Intensity-dependent Rabi model with a Kerr term: which of two sectors lies lower

A doublet (σz = ±1, σ₊ = σ₋† = |↑⟩⟨↓|) couples to an untruncated oscillator a. In units of a's quantum,
H = a†a + 0.5σz + 0.2a†²a² + 0.6(a√(a†a) + √(a†a)a†)(σ₊ + σ₋).
E₁ is the lowest energy among the states that H connects to |0,↓⟩ (no quanta), and E₂ the same for |0,↑⟩. Enclose E₂ − E₁.

Bounds, which may include a small safety margin, are rounded outwards (lower ones down, upper ones up), and pivots are rounded down. Gaps come from the printed numbers.

First sector. a√(a†a)σ₊ annihilates |0,↓⟩, and √(a†a)a†σ₊ and √(a†a)a†σ₋ alternately generate |0,↓⟩, |1,↑⟩, |2,↓⟩, |3,↑⟩, |4,↓⟩, …. In this chain d(n) = ⟨n|H|n⟩ and β(n) = ⟨n−1|H|n⟩², counting sites from 0.
|2j,↓⟩: d(2j) = 2j − 0.5 + 0.2(2j)(2j−1) = 0.8j² + 1.6j − 0.5, β(2j) = 0.36(2j)².
|2j+1,↑⟩: d(2j+1) = (2j+1) + 0.5 + 0.2(2j+1)(2j) = 0.8j² + 2.4j + 1.5, β(2j+1) = 0.36(2j+1)².
Thus d = −0.5, 1.5, 1.9, 4.7, 5.9, 9.5, 11.5, 15.9, … and β = 0, 0.36, 1.44, 3.24, 5.76, 9, 12.96, 17.64, ….

Second sector. a√(a†a)σ₋ annihilates |0,↑⟩, and √(a†a)a†σ₋ and √(a†a)a†σ₊ alternately generate |0,↑⟩, |1,↓⟩, |2,↑⟩, |3,↓⟩, |4,↑⟩, ….
|2j,↑⟩: d(2j) = 2j + 0.5 + 0.2(2j)(2j−1) = 0.8j² + 1.6j + 0.5, β(2j) = 0.36(2j)².
|2j+1,↓⟩: d(2j+1) = (2j+1) − 0.5 + 0.2(2j+1)(2j) = 0.8j² + 2.4j + 0.5, β(2j+1) = 0.36(2j+1)².
Thus d = 0.5, 0.5, 2.9, 3.7, 6.9, 8.5, 12.5, 14.9, … and β = 0, 0.36, 1.44, 3.24, 5.76, 9, 12.96, 17.64, ….

In the first sector, ψ = (20, −8, 5, −2, 1) has Σψ² = 494 and Σdψ² = −200 + 96 + 47.5 + 18.8 + 5.9 = −31.8, and the links subtract 2(160√0.36 + 40√1.44 + 10√3.24 + 2√5.76) ≥ 333.6, so ⟨H⟩ ≤ (−31.8 − 333.6)/494 ≤ −0.739. For any weight q > 0, a link can lower the energy by at most qψ(n)² + (β/q)ψ(n−1)², by a completed square. So H ≥ diag R, with R(n) = d(n) − q(n) − β(n+1)/q(n+1) and q(0) = 0. In the second sector, q(2j) = 1.5(2j) and q(2j+1) = 1.5(2j+1) give
R(2j) = 0.8j² + 1.6j + 0.5 − 1.5(2j) − 0.24(2j+1) = 0.8j² − 1.88j + 0.26,
R(2j+1) = 0.8j² + 2.4j + 0.5 − 1.5(2j+1) − 0.24(2j+2) = 0.8j² − 1.08j − 1.48.
Beyond site 5, R(n) ≥ R(6) = 1.82 ≥ x = −0.476, so there the pivots of H − x, eliminated inwards by p(n) = d(n) − x − β(n+1)/p(n+1), are at least q(n). From q(6) = 9, rounding down:
p(5): 8.976 − 12.96/9 → 7.536
p(4): 7.376 − 9/7.536 → 6.181
p(3): 4.176 − 5.76/6.181 → 3.244
p(2): 3.376 − 3.24/3.244 → 2.377
p(1): 0.976 − 1.44/2.377 → 0.37
p(0): 0.976 − 0.36/0.37 → 0.003
All are positive, so E₂ ≥ −0.476 > −0.739 ≥ E₁.

Conversely, for E₂, ψ = (31, −50, 25, −14, 5, −2) has Σψ² = 4311 and Σdψ² = 480.5 + 1250 + 1812.5 + 725.2 + 172.5 + 34 = 4474.7, and the links subtract 2(1550√0.36 + 1250√1.44 + 350√3.24 + 70√5.76 + 10√9) ≥ 6516, so ⟨H⟩ ≤ (4474.7 − 6516)/4311 ≤ −0.473. For E₁, q(2j) = 1.25(2j) and q(2j+1) = 1.25(2j+1) give
R(2j) = 0.8j² + 1.6j − 0.5 − 1.25(2j) − 0.288(2j+1) = 0.8j² − 1.476j − 0.788,
R(2j+1) = 0.8j² + 2.4j + 1.5 − 1.25(2j+1) − 0.288(2j+2) = 0.8j² − 0.676j − 0.326.
Beyond site 4, R(n) ≥ R(5) = 1.522 ≥ x = −0.744, and from q(5) = 6.25:
p(4): 6.644 − 9/6.25 → 5.204
p(3): 5.444 − 5.76/5.204 → 4.337
p(2): 2.644 − 3.24/4.337 → 1.896
p(1): 2.244 − 1.44/1.896 → 1.484
p(0): 0.244 − 0.36/1.484 → 0.001
Hence 0.263 ≤ E₂ − E₁ ≤ −0.473 + 0.744 = 0.271.

With more digits, and the two gaps' sum relative to the splitting of about 0.267:
last site kept | E₁ | E₂ | both gaps/splitting | decided | time
1 | [−1.47, −0.66] | [−1.76, −0.09] | 9.3 | no | 7 ms
2 | [−0.750, −0.716] | [−1.76, −0.36] | 5.4 | no | 9 ms
4 | [−0.7428, −0.7407] | [−0.4753, −0.4686] | 0.033 | yes | 7 ms
5 | [−0.74208, −0.74179] | [−0.4752, −0.4739] | 0.0060 | yes | 9 ms
7 | [−0.7419714, −0.7419682] | [−0.474839, −0.474823] | 7.2e-5 | yes | 9 ms
So 0.267129 ≤ E₂ − E₁ ≤ 0.267149 from the last row, against 1 without the coupling. The last row's upper states have ⟨a†a⟩ ≈ 0.268 and ⟨σz⟩ ≈ −0.720, against ⟨a†a⟩ ≈ 1.04 and ⟨σz⟩ ≈ −0.252 (uncertified).

With the couplings scaled by λ:
λ | E₂ − E₁
0.25 | [0.842, 0.843]
0.5 | [0.668, 0.669]
0.75 | [0.475, 0.476]
1 | [0.267, 0.268]
1.25 | [0.0803, 0.0804]
1.5 | [0.00334, 0.00335]
2 | [−0.0000491, −0.0000490]
Both levels are continuous in λ, so they cross between λ = 1.5 and 2.